Sums of squares for the antiferromagnetic Ising chain in a tilted field

Each site n ∈ ℤ has a spin ½, with Pauli matrices Xₙ, Yₙ, Zₙ, and

H = Σₙ [XₙXₙ₊₁ − 0.5 Zₙ − 2 Xₙ].

Bound the ground-state energy per site, e, by writing H as a constant plus squares.

Bounds are rounded outwards (lower ones down, upper ones up), but values after ≈ are rounded to the nearest. Gaps come from the printed numbers, unless stated otherwise.

Term by term, e ≥ −3.5. Anticommuting terms do better: (−0.5Z₁ − 2X₁)² = 4.25, which leaves X₁X₂, so e ≥ −√4.25 − 1 ≥ −3.062.

A square A†A has a nonnegative mean, and a Pauli string's lies in [−1, 1]. Write ≃ for equality once summed over translates.
A = 7 − 9X₁ − 12X₂ − 8iY₂ + 4Z₂ + 5X₁X₂ has A†A = 379 − 246X₁ − 322X₂ − 136Z₂ + 286X₁X₂ + 8X₁Z₂ ≃ 379 − 568X₁ − 136Z₁ + 286X₁X₂ + 8X₁Z₂.
The summand of H is then ≃ (1/284) A†A − 379/284 − (3/142) Z₁ − (1/142) X₁X₂ − (2/71) X₁Z₂, so e ≥ −379/284 − 3/142 − 1/142 − 2/71 = −395/284 ≈ −1.3908.

A better choice:
B = 1 − 3X₁ − 2iY₁ − 2X₂ − 2iY₂ + 2Z₂ has B†B = 26 − 6X₁ − 12Z₁ − 12X₂ − 4Z₂ + 12X₁X₂ − 12X₁Z₂ + 8Y₁Y₂ ≃ 26 − 18X₁ − 16Z₁ + 12X₁X₂ − 12X₁Z₂ + 8Y₁Y₂.
C = 6 − 6X₁ − 9X₂ − 5iY₂ + 2Z₂ + iY₃ + 4X₁X₂ has C†C = 199 − 144X₁ − 176X₂ − 66Z₂ + 156X₁X₂ + 16X₁Z₂ − 10Y₂Y₃ ≃ 199 − 320X₁ − 66Z₁ + 156X₁X₂ + 16X₁Z₂ − 10Y₁Y₂.
The summand of H is then ≃ 0.0071 B†B + 0.00585 C†C − 1.34875 − 0.0002 X₁ − 0.0003 Z₁ + 0.0022 X₁X₂ − 0.0084 X₁Z₂ + 0.0017 Y₁Y₂, so e ≥ −1.36155, after subtracting the sizes of the leftover strings.

Matrix-product states of bond dimension χ give e ≤ −1.332889 (χ = 2) and −1.332902 (χ = 4 to 32). From its unrounded means, the best has ⟨B†B⟩ = 1.21 and ⟨C†C⟩ = 2.0. With their weights these contribute 0.0086 + 0.0117 = 0.0203 to its excess of about 0.0286 over −1.36155, and the leftover strings the rest. The best product state found has −1.283196, which puts the correlation energy at about 0.049706. Gaps to −1.332902 below are fractions of that.

A semidefinite program finds the best squares built from all strings, of limited length, in a window of sites, with leftover terms of H bounded by their size:

most factors | most sites spanned | window | strings | e ≥ | gap | time
1 | 1 | 4 | 13 | −1.584 | 505% | 0.01 s
1 | 1 | 12 | 37 | −1.578 | 493% | 0.03 s
2 | 2 | 4 | 40 | −1.3354 | 5.0% | 0.03 s
2 | 2 | 10 | 112 | −1.33301 | 0.22% | 0.3 s
2 | 3 | 6 | 100 | −1.33321 | 0.62% | 0.2 s
3 | 3 | 4 | 112 | −1.3354 | 5.0% | 0.1 s
3 | 3 | 6 | 208 | −1.33321 | 0.62% | 2 s
2 | 3 | 10 | 184 | −1.332913 | 0.022% | 3 s

So −1.332913 ≤ e ≤ −1.332902. The lower bound comes from the row (2, 3, 10), by a separate certificate that is not printed. The row (2, 2, 10) falls from −1.33301 to −1.33341 when the squares may not use Xₙ anywhere, −1.33334 without Yₙ, −1.33306 without Zₙ, −1.33306 without XₙYₙ₊₁, −1.33306 without YₙXₙ₊₁, −1.33306 without XₙZₙ₊₁ and −1.33306 without ZₙXₙ₊₁. Dropping the identity alone widens its unrounded gap by under 3%. Other strings, which it uses no more than these, were not tested.

uncertified mean | best row's optimum | trial state
XₙXₙ₊₁ | 0.158 | 0.158
Zₙ | 0.719 | 0.719
Xₙ | 0.566 | 0.566
XₙZₙ₊₁ | 0.578 | 0.577
YₙYₙ₊₁ | 0.241 | 0.241